Weighted cluster bounds for the spinless t–V model on the Tasaki square lattice at n = 1/2

Spinless fermions move on an infinite two-dimensional lattice with sites A, B and C in each cell. Each cell's bonds, with the far end's cell offset in brackets, are of two types:
  α (base): A–A(1,0), A–A(0,1)
  β (teeth): A–B, A–C, B–A(1,0), C–A(0,1)
Coordination numbers are 8 for A, and 2 for B and C.

  H = Σ_bonds [−t T_ij + V q_i q_j],

with T_ij = c†_i c_j + h.c. and q_i = n_i − ½. Here t = 1 and V = 6. There are n = 1/2 fermions per site, or 3/2 per cell, and e is the ground-state energy per site. How well do clusters of 2 to 14 sites bound e from below?

Bounds are rounded outwards (lower ones down, upper ones up). Unless stated otherwise, gaps and percentages come from the printed numbers.

Single bonds. First write H as a sum of two-site operators h.
  α, 2 per cell (1 = A, 2 = A): h = −T_12 + 6 q_1 q_2. With N = 0 to 2 fermions the lowest levels are 1.5, −2.5 and 1.5.
  β, 4 per cell (1 = A, 2 = B): the same h as α.
The minima add, so e ≥ [2 × (−2.5) + 4 × (−2.5)]/3 = −5.0000.

Upper bounds come from trial states. Uncorrelated sites, filled at random, have energy 0. A Hartree–Fock state in a tripled cell (densities that differ by up to 0.85 on equivalent sites) gives e ≤ −1.3815. Separate strips holding 8/9 of the bonds, in matrix-product states of bond dimension 120, give e ≤ −1.4240. Large domains of trial states with densities 1/3 and 2/3 give e ≤ −1.4562. A gap is the distance from a lower bound to −1.4562, relative to the energy 1.4562 gained over the uncorrelated sites.

Anderson's clusters. Averaging a ground state over the lattice's symmetries keeps its energy and gives equivalent terms equal means. The equivalent sites are B ~ C. So if a cluster operator h has the same total coefficient, for each type of term, as one cell of H − μ Σ q_i, then 3e = ⟨h⟩, which is at least the lowest level λ of h over all sectors of particle number. Each bound has its own best μ, and a cluster's means refer to a mixture of the lowest states of h with the right density. The table gives the lower bound on e when each total is shared equally, and when the shares are optimized. Sites are named by position, so B10 is site B of cell (1,0).
row | sites | shape | bonds | largest sector | equal weights | optimized | gap | seconds
(a) | A00 B00 A10 | triangle | 1α 2β | 3 | −2.1548 | −2.1548 | 48% | <0.1
(b) | A00 B00 C00 A01 | triangle, one dangling site | 1α 3β | 6 | −2.4653 | −2.0800 | 43% | <0.1
(c) | A00 B00 C00 A01 A10 | two triangles | 2α 4β | 10 | −2.0956 | −1.9789 | 36% | <0.1
(d) | A00 B00 A01 B01 A10 A11 | two triangles, 4-ring | 4α 4β | 20 | −2.5246 | −2.0613 | 42% | <0.1
(e) | A01 B01 A10 C10 A11 B11 | two triangles, one dangling site | 2α 5β | 20 | −2.1769 | −1.7917 | 23% | <0.1
(f) | A00 B00 C00 A01 B01 A10 A11 | three triangles, 4-ring | 4α 6β | 35 | −2.0980 | −1.9440 | 33% | 0.1
(g) | A01 B01 A10 C10 A11 B11 A21 | three triangles | 3α 6β | 35 | −2.0618 | −1.7568 | 21% | <0.1
(h) | A00 B00 C00 A01 B01 A10 C10 A11 | four triangles, 4-ring | 4α 8β | 70 | −1.9153 | −1.9153 | 32% | <0.1
(i) | A01 B01 A10 C10 A11 B11 C11 A12 | three triangles, one dangling site | 3α 7β | 70 | −2.0675 | −1.6381 | 12% | <0.1
(j) | A00 B00 C00 A01 B01 C01 A10 C10 A11 | four triangles, 4-ring, one dangling site | 4α 9β | 126 | −1.8910 | −1.7665 | 21% | 0.2
(k) | A01 B01 A10 C10 A11 B11 C11 A12 A21 | four triangles | 4α 8β | 126 | −2.0313 | −1.6198 | 11% | 0.1
(l) | A00 B00 C00 A01 B01 C01 A02 A10 C10 A11 | five triangles, 4-ring | 5α 10β | 252 | −1.9068 | −1.7296 | 19% | 0.5
(m) | A01 B01 C01 A10 C10 A11 B11 C11 A12 A21 | four triangles, one dangling site | 4α 9β | 252 | −2.0513 | −1.6126 | 11% | 0.4
(n) | A00 B00 C00 A01 B01 C01 A02 A10 C10 A11 C11 A12 | six triangles, two 4-rings | 7α 12β | 924 | −1.9264 | −1.6956 | 16% | 1
(o) | A01 B01 C01 A02 B02 A10 C10 A11 B11 C11 A12 A21 | six triangles, 4-ring | 6α 12β | 924 | −1.8994 | −1.6035 | 10% | 1
(p) | A00 B00 C00 A01 B01 C01 A02 B02 A10 C10 A11 B11 C11 A12 | seven triangles, two 4-rings, one dangling site | 7α 15β | 3432 | −1.7906 | −1.6104 | 11% | 9
(q) | A00 B00 C00 A01 B01 C01 A02 A10 C10 A11 B11 C11 A12 A21 | seven triangles, two 4-rings | 8α 14β | 3432 | −1.9172 | −1.5935 | 9.4% | 29
With equal weights (b), (d), (e), (f), (i), (k), (l), (m), (n), (o) and (q) each lose to some smaller cluster. Optimized, (g) with 7 sites beats every equal-weight row. At equal size, optimized (e) beats (d), (g) beats (f), (i) beats (h), (k) beats (j), (m) beats (l) and (o) beats (n) despite having fewer bonds.

Number the sites as listed, from 1. Row (b) has bonds α 14, β 12 13 34. Its optimized weights, at μ = −0.04, round to
  h = −2 T_14 − 1.3 T_12 − 1.86 T_13 − 0.84 T_34 + 12 q_1 q_4 + 1.87 q_1 q_2 + 12.09 q_1 q_3 + 10.04 q_3 q_4 + 0.66 q_1 − 0.62 q_4 + 0.59 q_2 − 0.51 q_3.
With 0, 1, 2, … fermions the lowest levels are about 8.94, −6.232, −6.242, −6.06, 9.06. The proved minimum gives e ≥ −6.2417/3 ≥ −2.0806. A separate certificate, not shown, has less rounded coefficients, and its own minimum over all particle numbers gives −2.0800.

Row (c) has bonds α 14 15, β 12 13 25 34. Its optimized weights, at μ = 0.51, round to
  h = −2(T_14 + T_15)/2 − 3.49(T_12 + T_13)/2 − 0.51(T_25 + T_34)/2 + 12(q_1 q_4 + q_1 q_5)/2 + 13.68(q_1 q_2 + q_1 q_3)/2 + 10.32(q_2 q_5 + q_3 q_4)/2 + 0.43 q_1 − 0.94(q_4 + q_5)/2 − 1.02(q_2 + q_3)/2.
The levels are about 9.76, −3.81, −5.937, −5.935, −5.935, 8.23. The proved minimum gives e ≥ −5.9368/3 ≥ −1.9790. A separate certificate with less rounded coefficients gives −1.9789.

Row (e) has bonds α 15 35, β 12 25 34 45 56. Its optimized weights, at μ = −0.01, round to
  h = −2(T_15 + T_35)/2 − 0.2(T_12 + T_34)/2 − 2.24(T_25 + T_45)/2 − 1.56 T_56 + 12(q_1 q_5 + q_3 q_5)/2 + 9.06(q_1 q_2 + q_3 q_4)/2 + 13.77(q_2 q_5 + q_4 q_5)/2 + 1.17 q_5 q_6 − 0.24(q_1 + q_3)/2 + 0.25 q_5 − 0.28(q_2 + q_4)/2 + 0.3 q_6.
The levels are about 8.98, −4.96, −5.375, −5.374, −5.16, −5.380, 9.01. The proved minimum gives e ≥ −5.3802/3 = −1.7934. A separate certificate with less rounded coefficients gives −1.7917.

Row (k) has bonds α 15 35 58 59, β 12 25 34 45 56 57 69 78. In its certificate, at μ = −0.06, h is the sum over rows of the coefficient times the average of the operators.
operators | equal share | mean at equal shares (uncertified) | optimized coefficient, rounded
T_ij on β bonds, total −4:
  T_12, T_34, T_69, T_78 | 1/2 | 0.87 | −0.05
  T_25, T_45, T_56, T_57 | 1/2 | 0.38 | −3.95
q_i q_j on β bonds, total 24:
  q_1 q_2, q_3 q_4, q_6 q_9, q_7 q_8 | 1/2 | −0.20 | 9.18
  q_2 q_5, q_4 q_5, q_5 q_6, q_5 q_7 | 1/2 | −0.05 | 14.82
q_i on A, total 0.06:
  q_1, q_3, q_8, q_9 | 4/5 | −0.18 | −0.03
  q_5 | 1/5 | −0.12 | 0.09
The terms that leave no choice add −2(T_15 + T_35 + T_58 + T_59)/4 + 12(q_1 q_5 + q_3 q_5 + q_5 q_8 + q_5 q_9)/4 + 0.12(q_2 + q_4 + q_6 + q_7)/4.
The levels are about 8.91, −4.861, −4.65, −4.55, −4.860, −4.860, −4.49, −4.63, −4.855, 9.09. The proved minimum gives e ≥ −4.8615/3 = −1.6205. A separate certificate with less rounded coefficients gives −1.6198. Equal weights let ⟨T_12⟩ exceed ⟨T_25⟩ by 0.49, and the optimum brings both to about 0.39.

Reweighting (k) gains 0.4115, or 72% of its gap at equal weights. By the unrounded bounds of separate runs, reweighting only T_ij gives 70% of that gain, only q_i q_j gives 46% and only q_i gives 1%. Reweighting all but T_ij gives 46%, all but q_i q_j gives 72% and all but q_i gives 99%.

The gap 0.1636 of (k) splits among the terms of H by the difference of their uncertified means:
term | coefficient per site | mean in the bound | in the best trial state | part of the gap
T_ij on α bonds | −2/3 | 0.19012 | 0.09834 | 0.0612
T_ij on β bonds | −4/3 | 0.38973 | 0.36171 | 0.0374
q_i q_j on α bonds | 4 | −0.03933 | 0.06102 | 0.4014
q_i q_j on β bonds | 8 | −0.10201 | −0.14406 | −0.3364

Result: −1.5935 ≤ e ≤ −1.4562, a gap of 9.4%. The lower bound comes from row (q), by a separate certificate that is not shown. The best single-domain mean-field energy found, −1.3815, is too high by 0.0747 to 0.2120.